Spectral gap of a quantum graph with twelve vertices and 13 wires

The wires are AH, CF, DG, DI, EF, EJ of length 1; AB, AD, BC, BG, CE, FK, GL of length 2. The Hamiltonian is −d²/dx², with ψ continuous and outgoing slopes that add up to zero at each vertex, so λ₁ = 0. Bound the gap λ₂. Which wire's length matters most?

Bounds are rounded outwards (lower ones down, upper ones up). Percentages and ratios come from the printed bounds.

Cutting AH, BC, DI, EJ, FK or GL disconnects the graph, so rearrangement compares it only with an interval of the same length 20 (Nicaise): λ₂ ≥ π²/400 ≥ 0.0246.

From above, take ψ linear on each wire, with A = −5, B = −2, C = 5, D = −6, E = 7, F = 7, G = −5, H = −5, I = −6, J = 7, K = 8, L = −6.

wire | ℓ | ∫ψ′² | ∫ψ | ∫ψ²
AB | 2 | 9/2 | −7 | 26
AD | 2 | 1/2 | −11 | 182/3
AH | 1 | 0 | −5 | 25
BC | 2 | 49/2 | 3 | 38/3
BG | 2 | 9/2 | −7 | 26
CE | 2 | 2 | 12 | 218/3
CF | 1 | 4 | 6 | 109/3
DG | 1 | 1 | −11/2 | 91/3
DI | 1 | 0 | −6 | 36
EF | 1 | 0 | 7 | 49
EJ | 1 | 0 | 7 | 49
FK | 2 | 1/2 | 15 | 338/3
GL | 2 | 1/2 | −11 | 182/3
all | 20 | 42 | −5/2 | 597

With its mean removed, λ₂ ≤ 42/(597 − (−5/2)²/20) = 672/9547 ≤ 0.07039.

On all such functions, ∫ψ′² − 0.069∫ψ² has the diagonal (1.885, 1.362, 1.885, 2.408, 2.408, 2.408, 1.885, 0.977, 0.977, 0.977, 0.454, 0.454) and the off-diagonals −1.0115 for ℓ = 1 and −0.523 for ℓ = 2. Of its pivots 1.89, 1.22, 1.66, 2.24, 2.24, 1.00, 1.06, 0.212, −0.108, 0.710, 0.424, 0.0053, one is negative, so these functions' gap exceeds 0.069. The rest of a general ψ vanishes at the vertices, adds its energy without a cross term, and costs at least π²/4. By Cauchy–Schwarz, 1/λ₂ ≤ 1/0.069 + 4/π², so λ₂ ≥ 0.06712. Dividing the wires into equal elements, the same two arguments give:

length | nodes | lower | upper | width/upper | time
1 | 19 | 0.06812 | 0.06861 | 0.71% | 2 ms
1/2 | 39 | 0.06819 | 0.06832 | 0.19% | 2 ms
1/4 | 79 | 0.068208 | 0.068238 | 0.044% | 4 ms
1/8 | 159 | 0.0682119 | 0.0682194 | 0.011% | 20 ms

On a wire of length ℓ, a solution of energy k² is fixed by its end values, which allows an exact count. The number of levels below k² is Σ⌊kℓ/π⌋ plus the number of negative Gaussian pivots of the vertex matrix with diagonal Σ cot kℓ and off-diagonals −1/sin kℓ.

Here every kℓ is below π, so only the pivots count.

k | pivots, A to L | count
0.26117 | 7.22, 4.65, 6.35, 8.59, 8.59, 3.83, 4.06, 0.807, −0.436, 2.64, 1.59, 0.00023 | 1
0.26118 | 7.22, 4.65, 6.35, 8.59, 8.59, 3.83, 4.06, 0.807, −0.437, 2.64, 1.59, −0.00011 | 2

The count alone gives 0.0682097 ≤ λ₂ ≤ 0.0682150, and its lower bound is 2.8 times the first one. The elements' best lower bound is sharper, so in all 0.0682119 ≤ λ₂ ≤ 0.0682150.

Shortening a wire cannot lower λ₂. Here each in turn loses a length of 1/2.

wire | trial ψ at its vertices | new λ₂ ≥ | new λ₂ ≤ | change of midpoint
BC | −2, 5 | 0.080279 | 0.080280 | +18%
AB | −5, −2 | 0.070690 | 0.070691 | +3.6%
BG | −2, −5 | 0.071642 | 0.071643 | +5.0%
CE | 5, 7 | 0.071515 | 0.071516 | +4.8%
CF | 5, 7 | 0.073354 | 0.073355 | +7.5%
AD | −5, −6 | 0.070085 | 0.070086 | +2.7%
DG | −6, −5 | 0.070126 | 0.070127 | +2.8%
FK | 7, 8 | 0.071829 | 0.071830 | +5.3%
GL | −5, −6 | 0.070183 | 0.070184 | +2.9%
AH | −5, −5 | 0.069496 | 0.069497 | +1.9%
DI | −6, −6 | 0.070144 | 0.070145 | +2.8%
EF | 7, 7 | 0.071221 | 0.071222 | +4.4%
EJ | 7, 7 | 0.071352 | 0.071353 | +4.6%

Among these, the largest rise is 18%, for BC.